Ground-state bootstrap of three planar rotors with antiferromagnetic coupling

The angles φⱼ have period 2π, and nⱼ = −i ∂/∂φⱼ has no cut-off. H = n₁² + 2n₂² + n₃² + V, with
  V = 2 cos(φ₁ − φ₃) + 2 cos(φ₁ − φ₂) + 2 cos(φ₂ − φ₃) + 2 cos 3φ₂ − 4 cos 3φ₃.
Bound the ground energy E₀ on both sides.

Bounds are rounded outwards (lower ones down, upper ones up). Gaps and growth factors come from the printed numbers.

The ground state is invariant under (φ₁, φ₂, φ₃) → (−φ₁, −φ₂, −φ₃). For an angle θ, write i[H, θ] = 2κm with [θ, m] = i, and V′ = i[m, V]. The stationarity of m sin tθ is the recursion 2κt⟨m cos tθ m⟩ = ⟨V′ sin tθ⟩ − ½κt³⟨cos tθ⟩. For instance, at t = 1:
  θ = φ₁ − φ₃: κ = 2, m = 0.5n₁ − 0.5n₃, V′ = −2 sin(φ₁ − φ₃) − sin(φ₁ − φ₂) − sin(φ₂ − φ₃) − 6 sin 3φ₃
    ⟨m cos θ m⟩ = −0.25 − 0.25⟨cos(φ₁ − φ₃)⟩ − 0.125⟨cos(φ₁ − φ₂)⟩ − 0.125⟨cos(φ₂ − φ₃)⟩ + 0.75⟨cos(φ₁ + 2φ₃)⟩ + 0.25⟨cos(2φ₁ − 2φ₃)⟩ + 0.125⟨cos(2φ₁ − φ₂ − φ₃)⟩ + 0.125⟨cos(φ₁ + φ₂ − 2φ₃)⟩ − 0.75⟨cos(φ₁ − 4φ₃)⟩
  θ = φ₁ − φ₂: κ = 3, m = (n₁ − 2n₂)/3, V′ = (−2 sin(φ₁ − φ₃) − 6 sin(φ₁ − φ₂) + 4 sin(φ₂ − φ₃) + 12 sin 3φ₂)/3
    ⟨m cos θ m⟩ = (−6 − 4⟨cos(φ₁ − φ₃)⟩ − 9⟨cos(φ₁ − φ₂)⟩ − 2⟨cos(φ₂ − φ₃)⟩ − 12⟨cos(φ₁ + 2φ₂)⟩ + 2⟨cos(2φ₁ − φ₂ − φ₃)⟩ + 6⟨cos(2φ₁ − 2φ₂)⟩ + 4⟨cos(φ₁ − 2φ₂ + φ₃)⟩ + 12⟨cos(φ₁ − 4φ₂)⟩)/36

For a real periodic F, H is the local energy ε = (H exp F)/exp F plus a positive form in the operators ∂ⱼ − ∂ⱼF. Take
  F = −0.32 cos(φ₁ − φ₃) − 0.24 cos(φ₁ − φ₂) − 0.26 cos(φ₂ − φ₃) − 0.1 cos 3φ₂ + 0.33 cos 3φ₃
  ∂₁F = 0.32 sin(φ₁ − φ₃) + 0.24 sin(φ₁ − φ₂)
  ∂₂F = −0.24 sin(φ₁ − φ₂) + 0.26 sin(φ₂ − φ₃) + 0.3 sin 3φ₂
  ∂₃F = −0.32 sin(φ₁ − φ₃) − 0.26 sin(φ₂ − φ₃) − 0.99 sin 3φ₃
  ε = −0.87025 + 1.2352 cos(φ₁ − φ₃) + 1.1968 cos(φ₁ − φ₂) + 1.1432 cos(φ₂ − φ₃) − 0.144 cos(φ₁ + 2φ₂) + 0.3168 cos(φ₁ + 2φ₃) + 0.2 cos 3φ₂ − 0.156 cos(2φ₂ + φ₃) + 0.2574 cos(φ₂ + 2φ₃) − 1.03 cos 3φ₃ + 0.1024 cos(2φ₁ − 2φ₃) + 0.0768 cos(2φ₁ − φ₂ − φ₃) + 0.0864 cos(2φ₁ − 2φ₂) + 0.0832 cos(φ₁ + φ₂ − 2φ₃) + 0.1248 cos(φ₁ − 2φ₂ + φ₃) + 0.1014 cos(2φ₂ − 2φ₃) − 0.3168 cos(φ₁ − 4φ₃) + 0.144 cos(φ₁ − 4φ₂) + 0.156 cos(4φ₂ − φ₃) − 0.2574 cos(φ₂ − 4φ₃) + 0.09 cos 6φ₂ + 0.49005 cos 6φ₃
A sum of squares proves ε ≥ −3.4, so E₀ ≥ −3.4.

At level L, an operator O combines products of up to L of V's exponentials, and of up to L − 1 with one nⱼ. Every state has ⟨O†O⟩ ≥ 0, and the ground state is stationary and has ⟨O†[H, O]⟩ ≥ 0 too. The least and greatest ⟨H⟩ that they allow bound E₀, by exactly checked semidefinite duals. The gap is from the lower bound to the best trial energy, relative to the energy gained from V, −E₀ ≈ 2.14.

L | operators | lower, from ⟨O†O⟩ alone | lower | upper | gap | seconds
1 | 14 | −3.44 | −2.68 | none | 0.25 | 0.1
2 | 88 | −2.201 | −2.148 | 3.20 | 0.0061 | 33

Trial states give E₀ ≤ −1.56 (a product state) and E₀ ≤ −2.135 (all |nⱼ| ≤ 13). With constraints left out at level 2:

restriction | lower | distance from the best trial energy grows by
no product of two exponentials | −2.28 | ×11
no new operator uses φ₁ − φ₃ | −2.192 | ×4.4
no new operator uses 3φ₂ | −2.185 | ×3.8

The constraints bound other means too. The last two columns are uncertified.

mean of | certified at level 2, with ⟨H⟩ ≤ the trial energy | an optimum of ⟨O†O⟩ ≥ 0 at level 1 | product state
cos(φ₁ − φ₂) | [−0.25, −0.12] | −0.24 | 0.15
cos(φ₁ − φ₃) | [−0.51, −0.37] | −0.43 | −0.61
cos(φ₂ − φ₃) | [−0.32, −0.16] | −0.46 | −0.20
cos 3φ₂ | [−0.127, −0.103] | −0.30 | −0.11

Second-order perturbation theory gives −3.33, which is provably too low.